Free energy of a sixteen-vertex model on the square lattice

Each edge of the infinite square lattice is empty (0) or carries a bond (1). A vertex has Boltzmann weight 2 with no bond, three bonds or four bonds; 1 with one bond; 3 with two bonds in line; and is otherwise forbidden. Bound κ = lim Z^(1/N), where Z sums these weights on a rectangle of N vertices, with the outgoing edges free. The free energy per vertex is −kT ln κ.

Bounds are rounded outwards (lower ones down, upper ones up), and the gaps between them come from the printed numbers.

Let λₙ and μₙ be the growth factors of Z per row on an open strip and on a cylinder, with rows of n vertices. Building Z column by column instead uses a matrix S that is symmetric, because the weights are mirror symmetric. Rayleigh's principle for S, with half of a strip as trial vector, gives κ^(n−m) ≥ λₙ/λₘ for even m < n, and tr Sⁿ gives κⁿ ≤ μₙ for even n (Calkin–Wilf).

Each growth factor is the top eigenvalue of a transfer matrix T, in which a row stands for the n edges that lead to the next. Rows equivalent under spatial symmetry form one class. Entry (i, j) sums the weights of all rows of class j that can follow one of class i. Rows that are forbidden, or that nothing can follow, are left out.

With no vertices a row is one free edge, so λ₀ = 2.
Strip of 1, on 0, 1: T = [7 3; 3 9], so λ₁ = 8 + √10 ≈ 11.162.
Strip of 2, on 00, 01, 11: T = [25 22 5; 11 36 13; 5 26 41] maps (10, 13, 18) to (626, 812, 1126), so 812/13 ≤ λ₂ ≤ 626/10. Numerically, λ₂ ≈ 62.520.
Cylinder of 2, joined both ways round, on 00, 01, 11: T = [15 16 5; 8 21 7; 5 14 21] has the characteristic factor x² − 43x + 218, so μ₂ = (43 + √977)/2 ≈ 37.128.
Strip of 3, on 000, 001, 010, 011, 101, 111: T = [90 80 41 38 18 9; 40 128 19 56 48 21; 41 38 107 90 9 19; 19 56 45 160 21 59; 18 96 9 42 138 57; 9 42 19 118 57 187] maps (16, 20, 19, 26, 26, 36) to (5599, 7021, 6707, 9109, 9111, 12627), so 5599/16 ≤ λ₃ ≤ 6707/19. Numerically, λ₃ ≈ 350.77.
Cylinder of 3, on 000, 001, 011, 111: T = [50 75 42 9; 25 83 57 11; 14 57 92 29; 9 33 87 95] maps (6, 6, 7, 9) to (1125, 1146, 1331, 1716), so 1125/6 ≤ μ₃ ≤ 1146/6. Numerically, μ₃ ≈ 190.26.
Strip of 4, on 0000, 0001, 0010, 0011, 0101, 0110, 0111, 1001, 1011, 1111: T = [325 290 300 140 136 73 70 65 64 17; 145 460 138 202 210 35 96 175 158 37; 150 138 453 195 201 163 142 32 87 31; 70 202 195 517 149 69 244 76 255 95; 68 210 201 149 493 73 228 82 237 83; 73 70 326 138 146 485 406 17 62 85; 35 96 142 244 228 203 728 37 178 269; 65 350 64 152 164 17 74 485 412 89; 32 158 87 255 237 31 178 206 717 259; 17 74 62 190 166 85 538 89 518 853] maps (13, 16, 15, 20, 19, 19, 26, 20, 26, 36) to (25532, 31446, 29479, 39463, 37711, 37276, 51170, 39424, 51155, 70848), so 37276/19 ≤ λ₄ ≤ 37711/19. Numerically, λ₄ ≈ 1969.6.
Cylinder of 4, on 0000, 0001, 0011, 0101, 0111, 1111: T = [175 340 180 88 104 17; 85 329 222 114 135 19; 45 222 338 80 246 45; 44 228 160 253 234 41; 26 135 246 117 449 131; 17 76 180 82 524 433] maps (6, 6, 7, 7, 9, 12) to (6106, 6279, 7282, 7121, 9120, 12304), so 9120/9 ≤ μ₄ ≤ 6279/6. Numerically, μ₄ ≈ 1026.6.

Each eigenvalue lies between a Rayleigh quotient and the largest ratio (Tv)ᵢ/vᵢ of a positive vector (Collatz–Wielandt), and what follows uses those enclosures unrounded, or the exact values. The table skips some odd n, takes the best m, and gives the least gap so far in ln κ over the estimated entropy, Δ ≈ 1.02 per vertex.
n | m | κ ≥ | κ ≤ | gap/Δ | time
1 | 0 | 5.5811 | – | – | <0.01 s
2 | 0 | 5.5910 | 6.0934 | 8.4% | <0.01 s
3 | 2 | 5.6105 | – | 8.1% | <0.01 s
4 | 2 | 5.6127 | 5.6606 | 0.83% | <0.01 s
5 | 4 | 5.6171 | – | 0.76% | <0.01 s
6 | 4 | 5.6176 | 5.6239 | 0.11% | <0.01 s
8 | 6 | 5.61867 | 5.61963 | 0.017% | <0.01 s
10 | 8 | 5.61890 | 5.61907 | 0.0030% | 0.01 s
12 | 10 | 5.618956 | 5.618985 | 0.00051% | 0.05 s
14 | 12 | 5.6189672 | 5.6189725 | 9.2×10⁻⁵% | 0.2 s
16 | 14 | 5.6189695 | 5.6189706 | 1.9×10⁻⁵% | 0.7 s

Altogether 1.72614828 ≤ ln κ ≤ 1.72614848. With all weights raised to the powers 1 ∓ 0.001, μ₁₆ gives κ ≤ 5.6150136 and κ ≤ 5.6229310. As ln κ is convex in that power, chords to κ ≥ 5.6189695 bound its slope, the mean log weight per vertex: 0.70427 ≤ ⟨ln w⟩ ≤ 0.70478. So the entropy has 1.02136 ≤ ln κ − ⟨ln w⟩ ≤ 1.02188.